Choosing moments to bound the energy of a heptagonal bipyramid in the attractive Hubbard model

The nine sites have one orbital each, and the 21 bonds are 1–2–…–8, 1–7, 1–8, 1–9, 2–8, 2–9, 3–8, 3–9, 4–8, 4–9, 5–8, 5–9, 6–8, 6–9 and 7–9. The Hamiltonian is H = −t Σ hᵢⱼ + U Σ nᵢ↑nᵢ↓, where hᵢⱼ = Σσ (c†ᵢσ cⱼσ + h.c.) hops along a bond. Here t = −1 and U = −6, so energies are in units of |t|.

E₀ is the lowest energy of this finite lattice model with seven electrons. Which of nine families of constraints raise a lower bound on it most?

Bounds are rounded outwards (lower ones down, upper ones up), and in the table of candidates, shares between 1.5% and 2% are rounded down. Unless stated otherwise, gaps and percentages come from the printed numbers.

The one-electron levels are −2.873, −1.802 (twice), −0.445 (twice), 0, 1.247 (twice) and 4.873, so seven free electrons leave an open shell, with one in the two orbitals at −0.445, at a total of −13.40. With the interaction, the best determinant found gives E₀ ≤ −23.815, and a Lanczos vector of spin 1/2 over 10,584 determinants gives E₀ ≤ −25.105. Their difference, 1.290, serves as the correlation energy.

A ground state chosen with total Sᶻ = ½ makes the matrix ⟨A†B⟩ positive semidefinite for A, B in any list of operators, and has ⟨A†(Σnᵢ − 7)⟩ = ⟨A†(Sᶻ − ½)⟩ = 0, so the least ⟨H⟩ under these conditions is a lower bound. The first list has 1, cᵢσ, nᵢ, nᵢ↑nᵢ↓, cᵢ↑cᵢ↓, the spins Sᵢ and their adjoints. Averaging over the 28 permutations of the sites that preserve H leaves 59 unknown moments, and the bound is −31.399, which up to rounding is the free value plus U for three pairs. No state has the optimal moments found. They make site 8 empty, single and double with probabilities p₀ = 0.685, p₁ = 0.000 and p₂ = 0.315, for which Cauchy–Schwarz limits √(⟨h₁₈⟩² + ⟨h₂₈⟩² + ⟨h₃₈⟩² + ⟨h₄₈⟩² + ⟨h₅₈⟩² + ⟨h₆₈⟩² + ⟨h₇₈⟩²) to √(8p₁)(√p₀ + √p₂) = 0.00, yet they have √(0.516² + 0.516² + 0.516² + 0.516² + 0.516² + 0.516² + 0.516²) = 1.37.

At site 1 the equations of motion are
  [c₁↑, H] = c₂↑ + c₇↑ + c₈↑ + c₉↑ − 6n₁↓c₁↑,
  [n₁↓c₁↑, H] = −6n₁↓c₁↑ + (n₁↓c₂↑ − S⁻₁c₂↓ + c†₂↓c₁↑c₁↓) + (n₁↓c₇↑ − S⁻₁c₇↓ + c†₇↓c₁↑c₁↓) + (n₁↓c₈↑ − S⁻₁c₈↓ + c†₈↓c₁↑c₁↓) + (n₁↓c₉↑ − S⁻₁c₉↓ + c†₉↓c₁↑c₁↓).
They suggest some of these nine candidates, each taken together with adjoints, spin-rotated images and i ↔ j:
- Hubbard operators: nᵢ↓cᵢ↑ on the 9 sites
- bond hops: c†ᵢσ cⱼσ′ on the 21 bonds
- spin-dressed electrons: Sᶻᵢcⱼ↑ + S⁻ᵢcⱼ↓ on the 21 bonds
- pair-dressed holes: c†ⱼ↓cᵢ↑cᵢ↓ on the 21 bonds
- assisted hops: Σσ (nᵢ,−σ − ½)c†ᵢσ cⱼσ on the 21 bonds
- distant pair dressings: c†ₖ↓cᵢ↑cᵢ↓ on the 15 pairs i, k two bonds apart
- two-site density matrices: ρ ⪰ 0 on the 21 bonds
- three-site density matrices: ρ ⪰ 0 on the 56 connected triples
- stationarity conditions: ⟨[H, A†B]⟩ = 0, true of any eigenstate, for A and B of the form cᵢ↑ or nᵢ↓cᵢ↑

Each round tries every candidate left. The table gives the share of the remaining gap that it closes, and the best is kept. A row ends when its family is kept. We stop after six rounds. Figures for sets whose bounds aren't printed use unrounded values.

candidate | round 1 | round 2 | round 3 | round 4 | round 5 | round 6
Hubbard operators | 68%
bond hops | 50% | 0.2% | 7% | 3% | 4% | 3%
spin-dressed electrons | 28% | 9% | 4% | 8% | 8%
pair-dressed holes | 0% | 9% | 19%
assisted hops | 22% | 0% | 1% | 0.4% | 1% | 0.4%
distant pair dressings | 0% | 16% | 8% | 14%
two-site density matrices | 18% | 0.4% | 0% | 0% | 0% | 0%
three-site density matrices | 55% | 32%
stationarity conditions | 0% | 0.3% | 1.7% | 1% | 1.9% | 4%

round | added | moments | largest block | seconds for the kept set | E₀ ≥ | gap/correlation energy
1 | Hubbard operators | 81 | 14 | 0.06 | −27.117 | 156%
2 | three-site density matrices | 561 | 14 | 0.5 | −26.481 | 107%
3 | pair-dressed holes | 623 | 25 | 0.6 | −26.225 | 87%
4 | distant pair dressings | 795 | 40 | 1.1 | −26.070 | 75%
5 | spin-dressed electrons | 985 | 55 | 2.8 | −25.995 | 69%
6 | stationarity conditions | 985 | 55 | 2.3 | −25.963 | 67%

The distant pair dressings work together with the Hubbard operators: they raise the bound by under 0.001 in round 1, but by 0.328 in round 2. Once the Hubbard operators are in, the gain from three-site density matrices falls from 3.491 to 0.636. Leaving one family out of the final set multiplies its gap by 2.3 (Hubbard operators), 1.36 (three-site density matrices), 1.38 (pair-dressed holes), 1.17 (distant pair dressings), 1.10 (spin-dressed electrons) and 1.04 (stationarity conditions).

Here are some uncertified moments of the optima found, beside the symmetry-averaged trial state's. Spin correlations are left out where the energy needn't fix them yet.

moment | round 1 | round 2 | round 6 | trial state
⟨n₁⟩ | 0.736 | 0.795 | 0.788 | 0.820
⟨n₈⟩ | 0.924 | 0.717 | 0.742 | 0.631
⟨n₁↑n₁↓⟩ | 0.278 | 0.302 | 0.292 | 0.293
⟨n₈↑n₈↓⟩ | 0.360 | 0.240 | 0.253 | 0.203
⟨h₁₂⟩ | −0.638 | −0.682 | −0.651 | −0.630
⟨h₁₈⟩ | −0.475 | −0.439 | −0.435 | −0.425
⟨S₁·S₂⟩ | – | −0.028 | −0.024 | −0.023
⟨S₁·S₈⟩ | – | −0.009 | −0.012 | −0.014

With the multipliers checked in interval arithmetic, the families kept give −25.963 ≤ E₀ ≤ −25.105. For other values of U, here is the bracket with the first list and Hubbard operators, and the share of it that one more family closes.

U | −8 | −2 | 1 | 2 | 4 | 8 | 16
E₀ ≤ | −30.230 | −16.515 | −12.165 | −11.138 | −9.630 | −8.110 | −7.295
E₀ ≥ | −32.550 | −17.192 | −12.422 | −11.783 | −10.971 | −10.184 | −9.627
bond hops | 0.4% | 0% | 0% | 0.1% | 1% | 0.1% | 0%
spin-dressed electrons | 7% | 15% | 41% | 43% | 46% | 49% | 53%
pair-dressed holes | 9% | 10% | 3% | 3% | 2% | 2% | 1%
assisted hops | 0% | 0% | 0% | 0% | 5% | 14% | 25%
distant pair dressings | 15% | 24% | 28% | 13% | 7% | 5% | 3%
two-site density matrices | 1% | 1% | 0% | 0.2% | 6% | 14% | 25%
three-site density matrices | 32% | 25% | 15% | 18% | 23% | 28% | 36%
stationarity conditions | 0.4% | 0% | 0% | <0.1% | 0.1% | 0.1% | <0.1%